Raising a lower bound a few pairs of Majorana operators at a time: the π electrons of the radical cation of formaldonitrone with its C–H5 bond stretched to 2.10 Å

CH₃NO⁺, the radical cation of formaldonitrone (SMILES C=[NH+][O-]), with its C–H5 bond stretched from 1.09 to 2.10 Å. Bond lengths in Å: C–N 1.33; N–O 1.22. We keep 3 electrons in 3 atom-centred combinations of ROHF/cc-pVDZ orbitals of the doublet, and freeze the other 20. They are 1 = p(C), 2 = p(N), 3 = p(O).

Let a_p and b_p remove an up and a down electron from orbital p, and E_pq = a_p†a_q + b_p†b_q. Then H = Σ h_pq E_pq + ½ Σ (pq|rs) (E_pq E_rs − δ_qr E_ps) is defined by these rounded integrals, with h_pq = h_qp and (pq|rs) = (qp|rs) = (rs|pq). Any others are set to zero. That can drop small repulsion integrals, apart from their mean field, which we add to h. With that and the rounding, this H is only a model of the active space. Energies are in millihartree.
h11 = −1149, h22 = −1705, h33 = −1612, h12 = −133, h13 = 15, h23 = −156
(11|11) = 618, (11|22) = 350, (11|33) = 225, (22|22) = 739, (22|33) = 380, (33|33) = 834
(12|12) = 6, (23|23) = 5
(11|12) = −6, (11|13) = 5, (11|23) = −4, (22|12) = −13, (22|13) = −2, (33|12) = −4, (33|13) = −2, (33|23) = −4

Number the spin orbitals so that c_p = a_p and c_(p+3) = b_p. Take the Majorana operators x_j = c_j† + c_j and w_j = c_j† − c_j, the second without its usual factor of i, to keep everything real. They all anticommute, and x_j† = x_j, w_j† = −w_j, x_j² = 1 and w_j² = −1. The occupation of spin orbital j is (1 − x_j w_j)/2. Then H is this sum:
−2968.75 + 134 x1w1 + 73.25 x1w2 − 7.25 x1w3 − 73.25 w1x2 + 7.25 w1x3 + 305.5 x2w2 + 81 x2w3 − 81 w2x3 + 296.25 x3w3 + 134 x4w4 + 73.25 x4w5 − 7.25 x4w6 − 73.25 w4x5 + 7.25 w4x6 + 305.5 x5w5 + 81 x5w6 − 81 w5x6 + 296.25 x6w6 + 86 x1w1x2w2 − x1w1x2w3 + x1w1w2x3 + 56.25 x1w1x3w3 + 154.5 x1w1x4w4 − 1.5 x1w1x4w5 + 1.25 x1w1x4w6 + 1.5 x1w1w4x5 − 1.25 x1w1w4x6 + 87.5 x1w1x5w5 − x1w1x5w6 + x1w1w5x6 + 56.25 x1w1x6w6 − 0.5 x1x2w2w3 − x1w2x3w3 − 1.5 x1w2x4w4 + 1.5 x1w2x4w5 − 1.5 x1w2w4x5 − 3.25 x1w2x5w5 − x1w2x6w6 + 1.25 x1w3x4w4 − 0.5 x1w3x5w5 − 0.5 x1w3x6w6 + 0.5 w1x2w2x3 + w1x2x3w3 + 1.5 w1x2x4w4 − 1.5 w1x2x4w5 + 1.5 w1x2w4x5 + 3.25 w1x2x5w5 + w1x2x6w6 − 1.25 w1x3x4w4 + 0.5 w1x3x5w5 + 0.5 w1x3x6w6 + 93.75 x2w2x3w3 + 87.5 x2w2x4w4 − 3.25 x2w2x4w5 − 0.5 x2w2x4w6 + 3.25 x2w2w4x5 + 0.5 x2w2w4x6 + 184.75 x2w2x5w5 + 95 x2w2x6w6 − x2w3x4w4 + 1.25 x2w3x5w6 − 1.25 x2w3w5x6 − x2w3x6w6 + w2x3x4w4 − 1.25 w2x3x5w6 + 1.25 w2x3w5x6 + w2x3x6w6 + 56.25 x3w3x4w4 − x3w3x4w5 − 0.5 x3w3x4w6 + x3w3w4x5 + 0.5 x3w3w4x6 + 95 x3w3x5w5 − x3w3x5w6 + x3w3w5x6 + 208.5 x3w3x6w6 + 86 x4w4x5w5 − x4w4x5w6 + x4w4w5x6 + 56.25 x4w4x6w6 − 0.5 x4x5w5w6 − x4w5x6w6 + 0.5 w4x5w5x6 + w4x5x6w6 + 93.75 x5w5x6w6

E₀ is the lowest energy of this finite-basis H for N↑ = 2 up and N↓ = 1 down electrons. ⟨H⟩ is linear in the moments, the expectation values of products of Majorana operators. As H is real, we can take the state to be real. Then products that are minus their own adjoint have moment zero, and so do those that change N↑ by an odd number. Minimizing ⟨H⟩ over all values of the moments that meet a chosen set of necessary conditions is a semidefinite program, and gives a lower bound (the moment or sum-of-squares hierarchy, or bootstrap).

The conditions that we impose are:
- Box bounds: every moment is within ±1.
- The square O†O has ⟨O†O⟩ ≥ 0 for every real combination O of the operators in a chosen basis, so that their moment matrix ⟨A†B⟩ is positive semidefinite. The basis can hold 1 and any product of two Majorana operators. The matrix has two blocks: mixed, for those that change N↑ by one, and same-spin, for the others. A moment enters the program when it first appears in H or in a condition, so a larger basis can bring new unknowns. So we test a candidate on the known part of its matrix, leaving out the operators whose products with it are new moments.
- Sum rules: ⟨(2N↑ − 4)P⟩ = ⟨(2N↓ − 2)P⟩ = 0 for every operator P that the basis can hold, where 2N↑ = 3 − x1w1 − x2w2 − x3w3 and 2N↓ = 3 − x4w4 − x5w5 − x6w6.

This H is small enough to diagonalize, so we do that first. To make a trial state, we take the main kets of the exact lowest state, and optimize and round their amplitudes. This trial state, which we don't normalize, gives an upper bound. Its kets give the occupations of the spin orbitals, whose creators stand in that order.
ψ = 50|011010⟩ + 46|101010⟩ + 28|011100⟩ + 22|011001⟩ + 18|110001⟩ + 18|101001⟩ + 16|110010⟩ + 11|101100⟩ + 4|110100⟩
Its energy is U ≈ −3822.336. By the gap we mean U minus the lower bound, and by a gain or loss a rise or fall of the lower bound. We also use E₀ to judge our progress and decide when to stop.

We start with these operators in the basis:
Block same-spin: all but x4x5, x4w5, x4x6, x4w6, w4x5, w4w5, w4x6, w4w6, x5x6, x5w6, w5x6 and w5w6
The bound is then −4040.8.

At each step we look for single operators or small groups that would rule out the current minimizer, and shortlist them, mainly by cheap estimates that use ψ. We try each candidate by solving again, and keep the one that raises the bound most per operator. Those that we show or work through are picked afterwards: the winner, and a sample that favours large gains and violations. Choices are made before rounding, and ties or very near ties are broken arbitrarily. Gains, losses and computed bounds follow from the rounded gaps, so a very small gain or loss shows as zero. Moments, matrix entries, weights and other diagnostics are each rounded from unrounded values, so they can disagree in the last digits, or show as zero when small. Numbers are computed in floating point unless they are called proved. Proved bounds are rounded outwards, and the windows between them come from the printed numbers. By the minimizer we mean the optimal moments, taken near their analytic centre if they aren't unique.

The dual solution is a certificate: it writes ⟨H⟩ as the bound plus nonnegative terms, such as weighted squares. A term's slack is its value in ψ, so the slacks add up to the gap and show where the bound, or ψ, falls short. In a tight certificate, an operator's square can therefore have a large weight only if the operator nearly annihilates ψ. A certificate's split into squares isn't unique, so squares that we quote in different places can come from different splits.

Step 1. The gap is 218.5. We try 23 candidates, and show 10.
(a) The minimizer has ⟨x1w2x4w5⟩ = −1 (0.53 in ψ; coefficient 1.5 in ⟨H⟩, counting every term with this moment), ⟨x1w2⟩ = −0.95 and ⟨x4w5⟩ = −1. For O = x1x4 + w2x4 + w2w5,
⟨O†O⟩ = 3 + 2⟨x1w2⟩ + 2⟨x1w2x4w5⟩ + 2⟨x4w5⟩ = 3.00 − 1.90 − 2.00 − 2.00 = −2.90, against 1.2 in ψ.
Adding x1x4, w2x4 and w2w5 would constrain ⟨x4w5⟩ and ⟨x1w2x4w5⟩, whose box-bound terms have slack 16 + 2 = 18. They gain 3.0. The new minimizer satisfies this square mainly by moving ⟨x1w2x4w5⟩ from −1 to 0.95.
(b) The minimizer has ⟨x4x5w5w6⟩ = 1 (−0.26 in ψ; coefficient −0.5 in ⟨H⟩) and ⟨x5w6⟩ = −1. For O = x4x5 − x5w5 + w5w6,
⟨O†O⟩ = 3 + 2⟨x4w5⟩ − 2⟨x4x5w5w6⟩ + 2⟨x5w6⟩ = 3.00 − 2.00 − 2.00 − 2.00 = −3.00, against 1.1 in ψ.
Adding x4x5 and w5w6 would bring in 12 new moments, and constrain ⟨x4w5⟩, ⟨w4x5⟩, ⟨x5w6⟩, ⟨w5x6⟩ and ⟨x4x5w5w6⟩, whose box-bound terms have slack 16 + 16 + 14 + 14 + 5 = 65. They gain 161.9, and separately they gain 63.4 and 72.6.
Gains from other candidates: x4w5 → 46.4; x4x6 and w4w5 → 148.1; x4w6 → 15.3; x4w6, w4x6 and x5w6 → 143.6; w4x5 → 46.4; w4w5 and x5x6 → 161.9; w4w6 → 13.9; w5w6 → 72.6.
We keep x4x5 and w5w6.

Step 2. The gap is 56.6. We try 22 candidates, and show 9.
Terms with most slack, taking at most one from each block: the square of x5w5 − 0.58 x4x5 − 0.44 w5w6 + 0.36 x2w2 + … with weight 110 has 25.
(a) The minimizer has ⟨x3w3w4x5⟩ = 1 (−0.53 in ψ; coefficient 1 in ⟨H⟩), ⟨x3w3⟩ = −0.78 and ⟨w4x5⟩ = 0.67. For O = x3w3 − w4x5 + 0.9,
⟨O†O⟩ = 2.81 − 2⟨x3w3w4x5⟩ + 1.8⟨x3w3⟩ − 1.8⟨w4x5⟩ = 2.81 − 2.00 − 1.40 − 1.21 = −1.80, against 1.4 in ψ.
Adding w4x5 would bring in 4 new moments, and constrain ⟨x1w2w4x5⟩, ⟨w1x2w4x5⟩, ⟨x2w2w4x5⟩ and ⟨x3w3w4x5⟩, whose box-bound terms have slack 2 + 2 + 1 + 1 = 6. It gains 21.1.
(b) The minimizer has ⟨x2w3w5x6⟩ = 1 (−0.32 in ψ; coefficient −1.25 in ⟨H⟩), ⟨w2x3w5x6⟩ = −1 (0.32 in ψ; coefficient 1.25 in ⟨H⟩), ⟨x1w1w5x6⟩ = −0.87 (0.00 in ψ; coefficient 1 in ⟨H⟩), ⟨x1w1x2w3⟩ = 0.32, ⟨x1w1w2x3⟩ = −0.32 and ⟨x2w2x3w3⟩ = 0.15. For O = w5x6 + 0.7 x1w1 − 0.7 x2w3 + 0.7 w2x3,
⟨O†O⟩ = 2.47 + 1.4⟨x1w1w5x6⟩ − 1.4⟨x2w3w5x6⟩ + 1.4⟨w2x3w5x6⟩ − 0.98⟨x1w1x2w3⟩ + 0.98⟨x1w1w2x3⟩ − 0.98⟨x2w2x3w3⟩ = 2.47 (diagonal) − 4.79 (cross terms) = −2.32, against 2.7 in ψ.
Adding w5x6 would bring in 4 new moments, and constrain ⟨x2w3w5x6⟩, ⟨w2x3w5x6⟩ and ⟨x2w2w5x6⟩, whose box-bound terms have slack 2 + 2 + 1 = 5. It gains 15.6.
Gains from other candidates: x4x6 → 16.3; w4x6 → 2.2; x1x4, x1w5 and w2x4 → 1.6; x1w4, x1x5 and w2w4 → 1.6; x1w4, w2w4 and w2x5 → 1.6; w1x4, w1w5 and x2x4 → 1.6; w1w4, x2w4 and x2x5 → 1.6.
We keep w4x5. To see why w4x5 and x4x5 go together, note that w4x5|011010⟩ = x4x5|011010⟩. So this ket of ψ is annihilated by w4x5 − x4x5. Its square averages to 0.53 in ψ, against 1.0 for w4x5 alone. The new certificate has w4x5 in the square of x4x5 − 0.99 w4x5 − 0.66 x5w5 + 0.59 w5w6 + …, with weight 39.

In tables, O combines the new operators, and perhaps some already in the basis, so that its square has a negative average at the minimizer.

Step 3. The gap is 35.5. We try 22 candidates, and show 8.
Terms with most slack: the square of x5w5 − 0.6 x4x5 − 0.5 x1w1 + 0.44 x2w2 + … with weight 80 has 9; 1.5(1 + ⟨x1w2x4w5⟩) has 2.3.
The off-diagonal moments that lower the minimizer's energy most, relative to ψ, are ⟨x4w5⟩ = −0.62 (−0.57 in ψ; coefficient 73.25 in ⟨H⟩), ⟨w4x5⟩ = 0.62 (0.57 in ψ; coefficient −73.25 in ⟨H⟩), ⟨x2w2x4w5⟩ = 1 (0.28 in ψ; coefficient −3.25 in ⟨H⟩) and ⟨x1w2x4w5⟩ = −1 (0.53 in ψ; coefficient 1.5 in ⟨H⟩).
The minimizer has ⟨x2w3w5x6⟩ = 1 (−0.32 in ψ; coefficient −1.25 in ⟨H⟩), ⟨w2x3w5x6⟩ = −1 (0.32 in ψ; coefficient 1.25 in ⟨H⟩), ⟨x1w1w5x6⟩ = −0.83 (0.00 in ψ; coefficient 1 in ⟨H⟩), ⟨x1w1x2w3⟩ = 0.29, ⟨x1w1w2x3⟩ = −0.29 and ⟨x2w2x3w3⟩ = 0.21. For O = w5x6 − 0.7 x2w3 + 0.7 w2x3 + 0.6 x1w1,
⟨O†O⟩ = 2.34 − 1.4⟨x2w3w5x6⟩ + 1.4⟨w2x3w5x6⟩ + 1.2⟨x1w1w5x6⟩ − 0.98⟨x2w2x3w3⟩ − 0.84⟨x1w1x2w3⟩ + 0.84⟨x1w1w2x3⟩ = 2.34 (diagonal) − 4.49 (cross terms) = −2.15, against 2.6 in ψ.
Adding w5x6 would bring in 4 new moments, and constrain ⟨x2w3w5x6⟩, ⟨w2x3w5x6⟩ and ⟨x2w2w5x6⟩, whose box-bound terms have slack 1.7 + 1.7 + 1.2 = 4.6. It gains 9.2.
Other candidates:
add | O | ⟨O†O⟩ | in ψ | gain
x4w5 | x4w5 + 0.7 x3w3 + 0.6 x1w2 + 0.9 | −2.3 | 1.8 | 7.1
x4x6 | x5w5 − 0.8 x4x5 − 0.7 w5w6 + 0.6 w4x5 + 0.4 x2w2 − 0.4 x4x6 | −0.10 | 0.074 | 6.2
w4w5 | x5w5 − 0.6 x4x5 + 0.6 w4x5 − 0.5 w5w6 + 0.4 x2w2 + 0.4 w4w5 | −0.039 | 0.072 | 3.2
x5x6 | x6w6 + 0.7 x3w3 − 0.7 x5w5 − 0.7 x5x6 + 0.7 w5w6 − 0.4 x4w4 | −0.19 | 0.052 | 8.0
x1x4, w2x4, w2w5 | x1x4 + w2w5 + 0.8 w2x4 | −1.5 | 1.4 | 1.4
w1x4, x2x4, x2w5 | w1x4 + x2w5 + 0.8 x2x4 | −1.5 | 1.4 | 1.4
x3w5, w3x4, w3w5 | x3w5 + 0.9 w3x4 + 0.9 w3w5 | −1.7 | 1.2 | 0.5
We keep w5x6.

Step 4. The gap is 26.33. We try 22 candidates, and show 9.
Terms with most slack: the square of x5w5 + 0.89 x6w6 − 0.57 x1w1 + 0.49 x2w2 + … with weight 86 has 7; 1.5(1 + ⟨x1w2x4w5⟩) has 2.3; 1.5(1 − ⟨w1x2x4w5⟩) has 2.3.
Off the diagonal, the energy is lowered most by ⟨x2w2x4w5⟩ = 1 (0.28 in ψ; coefficient −3.25 in ⟨H⟩), ⟨x1w2x4w5⟩ = −1 (0.53 in ψ; coefficient 1.5 in ⟨H⟩), ⟨w1x2x4w5⟩ = 1 (−0.53 in ψ; coefficient −1.5 in ⟨H⟩) and ⟨x2w3x5w6⟩ = −1 (0.32 in ψ; coefficient 1.25 in ⟨H⟩).
The minimizer has ⟨x3w3x4w5⟩ = −1 (0.53 in ψ; coefficient −1 in ⟨H⟩), ⟨x3w3⟩ = −0.82 and ⟨x4w5⟩ = −0.58. For O = w3x4 + 0.9 x3w5 + 0.8 x3x4,
⟨O†O⟩ = 2.45 + 1.8⟨x3w3x4w5⟩ + 1.6⟨x3w3⟩ + 1.44⟨x4w5⟩ = 2.45 − 1.80 − 1.31 − 0.84 = −1.50, against 1.3 in ψ.
Adding x3x4, x3w5 and w3x4 would constrain ⟨x3w3x4w5⟩, whose box-bound term has slack 0.8. They gain 0.51.
Other candidates:
add | O | ⟨O†O⟩ | in ψ | gain
x4w5 | x4w5 + 0.7 x3w3 − 0.6 w1x2 + 0.9 | −2.2 | 1.8 | 5.96
x4w6 | x1w1 + 0.8 x4w6 + 0.6 x1x2 | −0.53 | 0.80 | 2.49
x5w6 | x5w6 + 0.7 x2w3 − 0.7 w2x3 − 0.6 x1w1 | −2.1 | 2.6 | 4.56
x1x4, x1w5, w2x4 | w2x4 + 0.9 x1w5 + 0.8 x1x4 | −1.4 | 1.2 | 1.40
x1x4, x1w5, w2w5 | w2w5 + 0.9 x1x4 + 0.8 x1w5 | −1.4 | 1.2 | 1.40
w1x4, w1w5, x2w5 | x2w5 + 0.9 w1x4 + 0.8 w1w5 | −1.4 | 1.2 | 1.40
x3x4, w3x4, w3w5 | x3x4 + 0.9 w3w5 + 0.8 w3x4 | −1.5 | 1.3 | 0.51
x3w5, w3x4, w3w5 | x3w5 + 0.9 w3x4 + 0.8 w3w5 | −1.5 | 1.3 | 0.51
We keep x4w5.

Step 5. The gap is 20.37. We try 22 candidates, and show 9.
add | O | ⟨O†O⟩ | in ψ | gain
x4w6 | x1w1 + 0.9 x4w6 + 0.6 x1x2 + 0.4 w5x6 | −0.83 | 0.70 | 2.15
x5x6 | x6w6 + 0.6 x3w3 − 0.4 x5x6 + 0.3 w5w6 + 0.2 x4w5 − 0.1 x1w3 | −0.027 | 0.023 | 3.34
x5w6 | x5w6 + 0.7 x2w3 − 0.7 w2x3 − 0.6 x1w1 | −2.1 | 2.6 | 4.38
x1w4, w1x6, w2w4 | x1w4 + 0.8 w1x6 + 0.6 w2w4 | −0.52 | 0.80 | 0.62
x1x6, w1w4, w2x6 | x1x6 + 0.8 w1w4 + 0.6 w2x6 | −0.52 | 0.80 | 0.62
x2x5, x2w6, w3w6 | x2x5 + 0.9 w3w6 + 0.7 x2w6 | −0.78 | 1.6 | 0.57
x2x5, w2x5, w2w6 | w2w6 + 0.9 x2x5 + 0.7 w2x5 | −0.84 | 1.4 | 0.50
w2x5, x3x5, x3w6 | x3w6 + 0.9 w2x5 + 0.7 x3x5 | −0.78 | 1.6 | 0.57
w2w6, x3x5, x3w6 | x3x5 + 0.9 w2w6 + 0.7 x3w6 | −0.78 | 1.6 | 0.57
We keep x5w6.

If a square averages to −v at the minimizer, forcing it up to zero should raise the bound by about kv²/2, where k is its stiffness. A new operator often gains more than that, since it allows other squares too. One extra solve gives the stiffness of every square: 1/k = gᵀ(∇²Φ)⁻¹g, where g is the gradient of that average with respect to the independent moments, and Φ = −μ Σ log det is the interior-point solver's barrier, summed over the blocks and scalar inequalities, at the central path's point with μ = gap/200. These estimates can be a poor guide, so we leave them out at steps where box bounds account for much of the gap.

Step 6. The gap is 15.99. We try 22 candidates, and show 6.
Off the diagonal, the energy is lowered most by ⟨x1w1x4w6⟩ = −1 (−0.10 in ψ; coefficient 1.25 in ⟨H⟩) and ⟨x1w1w4x6⟩ = 1 (0.10 in ψ; coefficient −1.25 in ⟨H⟩).
add | lowest eigenvector of the enlarged matrix | eigenvalue −v | eigenvector's square in ψ | k | kv²/2 | gain
x4w6 | 0.6 x4w6 + 0.5 x1w1 − 0.2 x3w3 − 0.2 x2w2 + … | −0.67 | 0.13 | 36 | 8.1 | 2.14
x5x6 | 0.5 x5x6 − 0.4 x5w6 − 0.4 x6w6 − 0.3 x3w3 + … | −0.079 | 0.019 | 1300 | 4.1 | 4.08
x1x4, x1w4, w1w6 | 0.7 x1x4 + 0.6 w1w6 − 0.4 x1w4 | −0.20 | 0.51 | 47 | 0.94 | 0.45
x1w4, w1x6, x2x6 | 0.7 w1x6 + 0.6 x1w4 + 0.4 x2x6 | −0.26 | 0.39 | 52 | 1.8 | 0.62
x1x6, w1x4, w1w4 | 0.7 w1w4 + 0.6 x1x6 − 0.4 w1x4 | −0.20 | 0.51 | 47 | 0.94 | 0.45
x1x6, w1w4, w2x6 | 0.7 x1x6 + 0.6 w1w4 + 0.4 w2x6 | −0.26 | 0.39 | 52 | 1.8 | 0.62
We keep x5x6.

Step 7. The gap is 11.91. We try 22 candidates, and show 7.
Terms with most slack: the square of x5w5 + 0.96 x6w6 − 0.77 x1w1 − 0.45 x4x5 + … with weight 86 has 6.3; 1.7(1 + ⟨x1w1x4w6⟩) has 1.6.
(a) The minimizer has ⟨x1w1w4x6⟩ = 1 (0.10 in ψ; coefficient −1.25 in ⟨H⟩) and ⟨x6w6⟩ = 0.65. For O = w1x6 + 0.8 x1w4 − 0.5 w1w6,
⟨O†O⟩ = 1.89 − 1.6⟨x1w1w4x6⟩ − ⟨x6w6⟩ = 1.89 − 1.60 − 0.65 = −0.36, against 1.1 in ψ.
Adding x1w4, w1x6 and w1w6 gains 0.43.
(b) The minimizer has ⟨x1w1x4w6⟩ = −1 (−0.10 in ψ; coefficient 1.25 in ⟨H⟩) and ⟨w1x2⟩ = 0.78. For O = x1w1 + 0.8 x4w6 + 0.6 x1x2,
⟨O†O⟩ = 2 + 1.6⟨x1w1x4w6⟩ − 1.2⟨w1x2⟩ = 2.00 − 1.60 − 0.94 = −0.54, against 0.80 in ψ.
Adding x4w6 would bring in 6 new moments. It gains 1.97.
Gains from other candidates: x4w6 and w4x6 → 3.82; w4x6 → 1.88; x1x4, w1w6 and x2w6 → 0.66; x1x6, w1w4 and x2w4 → 0.66; x1x6, w1w4 and w2x6 → 0.66.
We keep x4w6.

Step 8. The gap is 9.94. We try 22 candidates, and show 9.
(a) The minimizer has ⟨x1w1w4x6⟩ = 1 (0.10 in ψ; coefficient −1.25 in ⟨H⟩) and ⟨w1x2⟩ = 0.79. For O = w1w4 + 0.8 x1x6 + 0.6 x2w4,
⟨O†O⟩ = 2 − 1.6⟨x1w1w4x6⟩ − 1.2⟨w1x2⟩ = 2.00 − 1.60 − 0.95 = −0.55, against 0.80 in ψ.
Adding x1x6, w1w4 and x2w4 would give the enlarged matrix the lowest eigenvalue −0.27, whose eigenvector's square has stiffness 87, which suggests a gain of 3.2. They gain 0.67.
(b) For O = x1w1 − 0.8 w4x6 + 0.6 x1x2,
⟨O†O⟩ = 2 − 1.6⟨x1w1w4x6⟩ − 1.2⟨w1x2⟩ = 2.00 − 1.60 − 0.95 = −0.55, against 0.80 in ψ.
Adding w4x6 would bring in 6 new moments, and give eigenvalue −0.64 and stiffness 36, so we expect 7.4. It gains 1.85.
Gains from other candidates: x1x4, x1w4 and w1x6 → 0.48; x1w4, w1w5 and w1x6 → 0.39; x1w4, w1x6 and x2x6 → 0.67; x1w4, w1x6 and w2x5 → 0.08; x1x6, w1x4 and w1w4 → 0.48; x1x6, w1w4 and w2x6 → 0.67; x1x6, w1w4 and x3w4 → 0.11.
We keep w4x6.

Step 9. The gap is 8.09. We try 3 candidates.
Off the diagonal, the energy is lowered most by ⟨x1w2x4w5⟩ = 0.26 (0.53 in ψ; coefficient 1.5 in ⟨H⟩), ⟨w1x2x4w5⟩ = −0.26 (−0.53 in ψ; coefficient −1.5 in ⟨H⟩), ⟨x1w2w4x5⟩ = −0.34 (−0.53 in ψ; coefficient −1.5 in ⟨H⟩) and ⟨w1x2w4x5⟩ = 0.34 (0.53 in ψ; coefficient 1.5 in ⟨H⟩).
add | eigenvector | −v | in ψ | k | kv²/2 | gain
x4x6 | 0.5 x4x6 + 0.4 x4w5 + 0.2 x4x5 − 0.2 x3w3 + … | −0.061 | 0.050 | 97 | 0.18 | 0.96
w4w5 | 0.6 w4w5 − 0.5 x4w5 + 0.2 x3w3 − 0.2 x1w2 + … | −0.063 | 0.039 | 140 | 0.28 | 0.85
w4w6 | 0.6 x4x5 − 0.4 w4x5 + 0.4 x4w4 − 0.2 w4w6 + … | −0.0018 | 0.013 | 17000 | 0.03 | 0.11
We keep x4x6. Note that x4x6|011010⟩ = w4x6|011010⟩. So this ket of ψ is annihilated by x4x6 − w4x6. Its square averages to 0.53 in ψ, against 1.0 for x4x6 alone. The new certificate has x4x6 in the square of x5w5 − x4x5 + 0.76 x6w6 − 0.35 x4x6 + 0.29 w4x6 + …, with weight 57.

Step 10. The gap is 7.13. We try 2 candidates.
Terms with most slack: the square of x5w5 + 0.97 x6w6 − 0.78 x1w1 − 0.41 x4x5 + … with weight 80 has 5.6.
Gains from some candidates: w4w5 → 0.26; w4w6 → 0.07.
A larger group can help where its members can't. So when progress is slow, we may also add many of a block's operators at once, and repeatedly drop those that the certificate needs least. Of the groups along the way that are small enough for one step (never over 14) and keep over 15% of the gain that the pruning starts with, we take the one that gains most per operator. Blocks that lack fewer than four operators are left out. A dash means that the operators added gain too little to be worth pruning, or that pruning left no such group.
block | missing operators | gain from all | group left by pruning | its gain | per operator
mixed | 36 | 7.11 | x2x4, x2w4, x2x5, w2x4, w2w4, w2x5, x3x4, x3w4, x3x5, w3x4, w3w4, w3x5 | 6.48 | 0.54
We keep x2x4, x2w4, x2x5, w2x4, w2w4, w2x5, x3x4, x3w4, x3x5, w3x4, w3w4 and w3x5.

With 22 operators added, the bound is −3822.990 and the gap is 0.654. We stop here to keep the program small.

Gains from completing one block: same-spin → 0.223; mixed → 0.631.
Putting every allowed operator into the basis would leave a gap of 0.023.

A cheaper search takes the candidate with the highest score per operator at each step, without trying the others. Let −v be the lowest eigenvalue that the candidate's block would have at the minimizer, and s the average in ψ of that eigenvector's square. From the same start, each score picks up to 22 operators, and stops sooner if it finds no candidate that fits. These are its picks, and the gap after each:
By the violation v: x4w5 → 172.1; w4x5 → 165.9; x5w6 → 62.6; w5x6 → 56.6; x4w6 → 55.3; w4x6 → 54.0; x5x6 → 31.0; x4x5 → 14.06; x4x6 → 8.81; w5w6 → 7.13; w4w5 → 6.87; w4w6 → 6.74; x1x4, x1w4, w1x4 and w1w4 → 6.22; x2x4 and x2w4 → 1.452; x3x5 → 0.767; w1w5, x2x6 and x2w6 → 0.362.
By the relative violation v/(v + s): x4x5 → 155.1; x5x6 → 66.4; w4w6 → 45.9; w4x6 → 42.2; x5w6 → 37.1; x4w6 → 33.1; x4x6 → 28.15; w5x6 → 23.34; w4x5 → 14.76; x4w5 → 8.66; w5w6 → 7.06; w4w5 → 6.74; x1x4, x1w4, w1x4 and w1w4 → 6.22; x1x5 → 4.03; x1w5 → 0.630; w2x4 → 0.368; x2x4 → 0.359; w1x5 and w1w5 → 0.354.
By their product v²/(v + s): x4w5 → 172.1; x5w6 → 97.1; w5x6 → 65.1; w4x5 → 56.6; x4w6 → 55.3; w4x6 → 54.0; x5x6 → 31.0; x4x5 → 14.06; x4x6 → 8.81; w5w6 → 7.13; w4w5 → 6.87; w4w6 → 6.74; x1x4, x1w4, w1x4 and w1w4 → 6.22; x2x4 and x2w4 → 1.452; w3x6 and w3w6 → 0.564; x1x5 and x1w5 → 0.316.
The search above, which also added many operators at once and pruned them, left 0.654 after 22 operators.

The sum-of-squares certificate for the conditions that we chose, rounded to rational numbers and verified in exact arithmetic, proves E₀ ≥ −3822.990. These are some of its main squares:
weight | operator | slack
116 | w1w2 + 0.88 w1x2 + 0.83 x1w2 + 0.71 x1x2 + … | 0.01
113 | x2x3 + 0.92 x2w3 + 0.84 w2x3 + 0.77 w2w3 + … | 0.01
103 | x1x3 + 0.99 x1w3 + 0.95 w1x3 + 0.94 w1w3 + … | 0.002
100 | x2w2 − 0.52 w2w3 − 0.49 x6w6 + 0.48 + … | 0.05
37 | x3x4 + w3x4 − 0.95 x3w4 − 0.95 w3w4 + … | 0.02
27 | x2w4 + w2w4 − 0.87 x2x4 − 0.87 w2x4 + … | 0.08
Note that w1w2|011010⟩ = −x1x2|011010⟩. So this ket of ψ is annihilated by w1w2 + x1x2. Its square averages to 0.34 in ψ, against 1.0 for w1w2 alone.
Note that x2x3|011010⟩ = −x2w3|011010⟩. So this ket of ψ is annihilated by x2x3 + x2w3. Its square averages to 0.34 in ψ, against 1.0 for x2x3 alone.
Note that x1x3|011010⟩ = −x1w3|011010⟩. So this ket of ψ is annihilated by x1x3 + x1w3. Its square averages to 0.34 in ψ, against 1.0 for x1x3 alone.

With the trial state, we have proved −3822.990 ≤ E₀ ≤ −3822.335, a window of 0.655. Our earlier diagonalization gave E₀ ≈ −3822.359, so the lower bound is off by 0.631 and the upper by 0.024.